Bazley's bounds for two electrons on a sphere around a magnetic monopole

Two electrons on a sphere that is pierced evenly by three flux quanta have H = ½(π₁² + π₂²) + V, with V = 3/r along the chord r, for unit radius. For a radius of 3 bohr the energy is E/9 hartree. The π are kinetic momenta, every Landau level is kept, and there is no Zeeman term. E is the second level with total angular momentum 0, whose states are spatially antisymmetric.

Bounds are rounded outwards (lower ones down, upper ones up). Gaps and other percentages come from the printed numbers.

Write the state as f(r) times the free state in the lowest Landau level. On f, H = 3/2 + K + V, and means ⟨…⟩ have the weight r⁷ on [0, 2]. Here Krᵏ = ¼k(k + 8) rᵏ − k(k + 6) rᵏ⁻², so Kr² = −16 + 5r² and Kr⁴ = −40r² + 12r⁴. ⟨Krᵏ⟩ = 0 and ⟨r⟩ = 16/9 give ⟨r⁻¹⟩ = 4/7, ⟨r²⟩ = 16/5, ⟨r³⟩ = 64/11, ⟨r⁴⟩ = 32/3, ⟨r⁵⟩ = 256/13, ⟨r⁶⟩ = 256/7, ⟨r⁷⟩ = 1024/15, ⟨r⁸⟩ = 128 and ⟨r⁹⟩ = 4096/17.

K has eigenfunctions f₀ = 1, f₁ = 1 − (5/16)r² and f₂ = 1 − (3/4)r² + (21/160)r⁴, at 0, 5 and 12, and ⟨f₁²⟩ = ⟨1 − (5/8)r² + (25/256)r⁴⟩ = 1 − 2 + 25/24 = 1/24 and ⟨f₂²⟩ = ⟨1 − (3/2)r² + (33/40)r⁴ − (63/320)r⁶ + (441/25600)r⁸⟩ = 1 − 24/5 + 44/5 − 36/5 + 441/200 = 1/200. If P projects on the first n, Schwarz's inequality gives Bazley's V ≥ P(PV⁻¹P)⁻¹P. K plus this smaller operator is an n × n matrix with all other levels untouched, so its levels are lower bounds. V⁻¹ = r/3 needs
⟨f₀|r|f₀⟩ = ⟨r⟩ = 16/9
⟨f₀|r|f₁⟩ = ⟨r − (5/16)r³⟩ = 16/9 − 20/11 = −4/99
⟨f₁|r|f₁⟩ = ⟨r − (5/8)r³ + (25/256)r⁵⟩ = 16/9 − 40/11 + 25/13 = 83/1287
⟨f₀|r|f₂⟩ = ⟨r − (3/4)r³ + (21/160)r⁵⟩ = 16/9 − 48/11 + 168/65 = −8/6435
⟨f₁|r|f₂⟩ = ⟨r − (17/16)r³ + (117/320)r⁵ − (21/512)r⁷⟩ = 16/9 − 68/11 + 36/5 − 14/5 = −2/495
⟨f₂|r|f₂⟩ = ⟨r − (3/2)r³ + (33/40)r⁵ − (63/320)r⁷ + (441/25600)r⁹⟩ = 16/9 − 96/11 + 1056/65 − 336/25 + 1764/425 = 3964/546975.
Normalized, V⁻¹ ≈ [[0.5926, −0.06598, −0.005861], [−0.06598, 0.5159, −0.09331], [−0.005861, −0.09331, 0.4831]], which is inverted before rounding.
For n = 2, inverting and adding K gives [[1.712, 0.219], [0.219, 6.966]], with second eigenvalue 4.339 + √(2.627² + 0.219²) ≈ 6.975 < 12, so E − 3/2 ≥ 6.975.
For n = 3, inverting and adding K gives [[1.7139, 0.2310, 0.0654], [0.2310, 7.0395, 0.3967], [0.0654, 0.3967, 14.1472]], with second eigenvalue 7.027 < 21, so E − 3/2 ≥ 7.027.

From above, ⟨1/r − (5/16)r⟩ = 4/7 − 5/9 = 1/63 and ⟨1/r − (5/8)r + (25/256)r³⟩ = 4/7 − 10/9 + 25/44 = 79/2772 give the Ritz matrix [[1.714, 0.233], [0.233, 7.052]], with second eigenvalue 4.383 + √(2.669² + 0.233²) ≈ 7.062. Here are the bounds on E − 3/2, with gaps relative to V's shift of this level, about 2.03.
n | lower | upper | gap
2 | 6.975 | 7.063 | 4.3%
3 | 7.0271 | 7.0351 | 0.39%
4 | 7.0323 | 7.0340 | 0.084%
8 | 7.033737 | 7.033767 | 0.0015%
16 | 7.03376424 | 7.03376463 | 1.9×10⁻⁵%
32 | 7.0337646116 | 7.0337646158 | 2.1×10⁻⁷%
The last step divides the gap by (1.9×10⁻⁵)/(2.1×10⁻⁷) ≈ 90 ≈ 2^6.5, and 97% of the rest is the lower bound's, measured from the middle of the final enclosure. Even functions miss the cusp f′(0)/f(0) = 3/7. Inner projections and Rayleigh–Ritz on 6 powers of r, odd ones included (20 ms), give 7.03376461562 ≤ E − 3/2 ≤ 7.03376461574. Altogether 8.53376461562 ≤ E ≤ 8.53376461574.